Ground-state positivity for six Pauli strings on two qubits

Each site has a spin ½ with Pauli matrices X, Y, Z, and a string is a product of these. Without a trial state, bound ⟨O⟩ from below in every ground state, for
  (a) H = 3X₁ − 2Z₁ + X₂ − 2Y₁Z₂ − 2X₁Y₂ − Z₁Y₂
    O = Z₁
  (b) H = 2X₁ − 2Z₁ + 2X₂ + Y₁Z₂ − 2X₁Y₂ + 2Z₁Y₂
    O = −X₁
  (c) H = −X₁ + Z₁ + X₂ + 2Y₁Z₂ − X₁Y₂ − 2Z₁Y₂
    O = −Z₁

Lower bounds are rounded down. Percentages come from the rounded numbers as printed.

(a) No operator A can lower a ground state's energy E₀, so ⟨A†[H, A]⟩ = ⟨A†(H − E₀)A⟩ ≥ 0. Write Re for the Hermitian part. A commutator with H has mean 0 in any eigenstate. Take
  A₁ = 3Y₁ + 8Z₁Z₂ + 6iY₂ + 6Y₁Y₂
    [H, A₁] = −6iZ₁ − 36iY₁Z₂ + 30iX₁Y₂ + 8iZ₁Y₂ − 8iX₁ − 12Z₂ − 24Y₁X₂ + 8iX₂
    Re(A₁†[H, A₁]) = −138X₁ − 58Z₁Y₂ − 228X₁Y₂ + 108Z₁ + 220Y₁Z₂ + 136X₂
  A₂ = Y₁ − iZ₁ − iX₁Y₂
    [H, A₂] = 6iZ₁ − 8Y₁ + 4iX₁ − 2X₁Z₂ − 4iZ₁Y₂ + 2iX₁Y₂
    Re(A₂†[H, A₂]) = −16 − 14X₁ + 4Z₁ + 2X₂ + 2Y₁Z₂ + 4X₁Y₂ + 10Z₁Y₂
  i[H, Y₁]/2 = −3Z₁ − 2X₁ + 2Z₁Y₂ − X₁Y₂, whose mean is 0
  i[H, X₁Z₂]/2 = 2Y₁Z₂ + X₁Y₂ − 2Z₁ + 2X₂, whose mean is 0
  i[H, Y₁Y₂]/2 = −3Z₁Y₂ − 2X₁Y₂ − Y₁Z₂ − 2X₂ + 2Z₁ − X₁, whose mean is 0
Let W = Re(A₁†[H, A₁]) + 23Re(A₂†[H, A₂]) − 188(i[H, Y₁]/2) − 166(i[H, X₁Z₂]/2) − 68(i[H, Y₁Y₂]/2), and compare it with O term by term:
operator | coefficient in W | in 960·O
Z₁ | 108 + 23·4 − 188·(−3) − 166·(−2) − 68·2 = 960 | 960
X₁ | −138 + 23·(−14) − 188·(−2) − 68·(−1) = −16 | 0
Z₁Y₂ | −58 + 23·10 − 188·2 − 68·(−3) = 0 | 0
X₁Y₂ | −228 + 23·4 − 188·(−1) − 166 − 68·(−2) = 22 | 0
Y₁Z₂ | 220 + 23·2 − 166·2 − 68·(−1) = 2 | 0
X₂ | 136 + 23·2 − 166·2 − 68·(−2) = −14 | 0
1 | 23·(−16) = −368 | 0
So 960·O = W + 368 + 16X₁ − 22X₁Y₂ − 2Y₁Z₂ + 14X₂. As ⟨W⟩ ≥ 0 and no string's mean exceeds 1 in size, ⟨O⟩ ≥ (368 − 16 − 22 − 2 − 14)/960 = 157/480 ≥ 0.3270.

Numerically (uncertified) the mean is 0.350, of which the bound proves 93%.

(b) Squares have nonnegative means in any state. Take
  A₁ = 4Z₁ + 3iY₁ − iX₁Z₂
    [H, A₁] = −16iY₁ − 14Z₁ − 12X₁ − 4Y₁Z₂ + 8X₁Y₂ + 8iX₁Z₂ + 16iY₁Y₂ + 12Z₁Y₂ − 4X₂
    Re(A₁†[H, A₁]) = −112 − 106X₁ + 40Z₁ + 8X₂ − 46Y₁Z₂ + 104X₁Y₂ + 96Y₂ − 32Z₁X₂ − 24Z₁Y₂
  A₂ = 5Y₁Z₂ − 3iZ₁Z₂ − 4iX₁Z₂
    [H, A₂] = 20iZ₁Z₂ − 28Y₁Z₂ + 20iX₁Z₂ − 20iY₁Y₂ − 12Z₁Y₂ − 16X₁Y₂ + 6X₁ − 8Z₁ − 4X₂
    Re(A₂†[H, A₂]) = −280 − 184X₁ + 212Z₁ − 200X₂ − 120X₁X₂ + 160Z₁X₂ + 16X₁Y₂ + 12Z₁Y₂ − 50Y₁Z₂
  A₃ = 7X₁ + 4Z₁ − 6Z₁Y₂ + 8iY₁ + 3iZ₁Z₂ − 5iY₁Y₂
    A₃†A₃ = 199 − 112Z₁ + 42Y₁Z₂ + 70Z₁Y₂ − 128Y₂ + 124X₁ − 136X₁Y₂ + 36X₂ + 30X₁X₂
  i[H, Y₁]/2 = −2Z₁ − 2X₁ + 2Z₁Y₂ + 2X₁Y₂, whose mean is 0
  i[H, Z₁Z₂]/2 = 2Y₁Z₂ + 2Z₁Y₂ − X₁ − 2X₂, whose mean is 0
  i[H, Y₁Y₂]/2 = −2Z₁Y₂ − 2X₁Y₂ − 2Y₁Z₂ + X₂ + 2Z₁ + 2X₁, whose mean is 0
Let W = 16Re(A₁†[H, A₁]) + 3Re(A₂†[H, A₂]) + 12A₃†A₃ − 437(i[H, Y₁]/2) − 212(i[H, Z₁Z₂]/2) − 403(i[H, Y₁Y₂]/2):
operator | in W | in 480·O
X₁ | 16·(−106) + 3·(−184) + 12·124 − 437·(−2) − 212·(−1) − 403·2 = −480 | −480
Z₁ | 16·40 + 3·212 + 12·(−112) − 437·(−2) − 403·2 = 0 | 0
X₂ | 16·8 + 3·(−200) + 12·36 − 212·(−2) − 403 = −19 | 0
Y₁Z₂ | 16·(−46) + 3·(−50) + 12·42 − 212·2 − 403·(−2) = 0 | 0
X₁Y₂ | 16·104 + 3·16 + 12·(−136) − 437·2 − 403·(−2) = 12 | 0
Y₂ | 16·96 + 12·(−128) = 0 | 0
Z₁X₂ | 16·(−32) + 3·160 = −32 | 0
Z₁Y₂ | 16·(−24) + 3·12 + 12·70 − 437·2 − 212·2 − 403·(−2) = 0 | 0
X₁X₂ | 3·(−120) + 12·30 = 0 | 0
1 | 16·(−112) + 3·(−280) + 12·199 = −244 | 0
So 480·O = W + 244 + 19X₂ − 12X₁Y₂ + 32Z₁X₂. Thus ⟨O⟩ ≥ (244 − 19 − 12 − 32)/480 = 181/480 ≥ 0.3770.

Numerically the mean is 0.738, of which the bound proves 51%.

(c) Take
  A₁ = Y₁ − 7Z₁Z₂ + 4iY₂ + 6Y₁Y₂
    [H, A₁] = −14iZ₁ − 2iY₁Z₂ − 8iX₁Y₂ − 6iX₁ − 8Z₂ + 16Y₁X₂ + 4iX₂
    Re(A₁†[H, A₁]) = −4X₁ − 72Z₁Y₂ − 52X₁Y₂ + 2Z₁ − 90Y₁Z₂ − 4X₂
  A₂ = 4Y₁ + 4iX₁ + 7iZ₁Y₂
    [H, A₂] = −8iZ₁ + 2Y₁Y₂ − 8iX₁ − 22Y₁ + 2Z₁Z₂ − 8iZ₁Y₂ + 16iX₁Y₂
    Re(A₂†[H, A₂]) = −176 + 18X₁ + 16Y₂ − 120Z₁ + 14X₂ − 8Y₁Z₂ + 186X₁Y₂ + 72Z₁Y₂
  A₃ = 2X₁ − 8X₁Y₂ + 3Z₁Y₂ − 8iY₁ + 5iX₁Z₂
    A₃†A₃ = 166 − 32Y₂ + 32Z₁ − 128Z₁Y₂ + 80X₂ − 48X₁Y₂
  i[H, Y₁]/2 = Z₁ + X₁ + Z₁Y₂ − 2X₁Y₂, whose mean is 0
  i[H, X₁Z₂]/2 = −Y₁Z₂ + X₁Y₂ + 2Z₁ + X₂, whose mean is 0
  i[H, Y₁Y₂]/2 = Z₁Y₂ + X₁Y₂ − Y₁Z₂ + 2X₂ + Z₁ − 2X₁, whose mean is 0
Let W = 3Re(A₁†[H, A₁]) + 4Re(A₂†[H, A₂]) + 2A₃†A₃ + 103(i[H, Y₁]/2) − 367(i[H, X₁Z₂]/2) + 81(i[H, Y₁Y₂]/2):
operator | in W | in 960·O
Z₁ | 3·2 + 4·(−120) + 2·32 + 103 − 367·2 + 81 = −960 | −960
X₁ | 3·(−4) + 4·18 + 103 + 81·(−2) = 1 | 0
Z₁Y₂ | 3·(−72) + 4·72 + 2·(−128) + 103 + 81 = 0 | 0
X₁Y₂ | 3·(−52) + 4·186 + 2·(−48) + 103·(−2) − 367 + 81 = 0 | 0
Y₁Z₂ | 3·(−90) + 4·(−8) − 367·(−1) + 81·(−1) = −16 | 0
X₂ | 3·(−4) + 4·14 + 2·80 − 367 + 81·2 = −1 | 0
Y₂ | 4·16 + 2·(−32) = 0 | 0
1 | 4·(−176) + 2·166 = −372 | 0
So 960·O = W + 372 − X₁ + 16Y₁Z₂ + X₂. Thus ⟨O⟩ ≥ (372 − 1 − 16 − 1)/960 = 59/160 ≥ 0.3687.

Numerically the mean is 0.378, of which the bound proves 98%.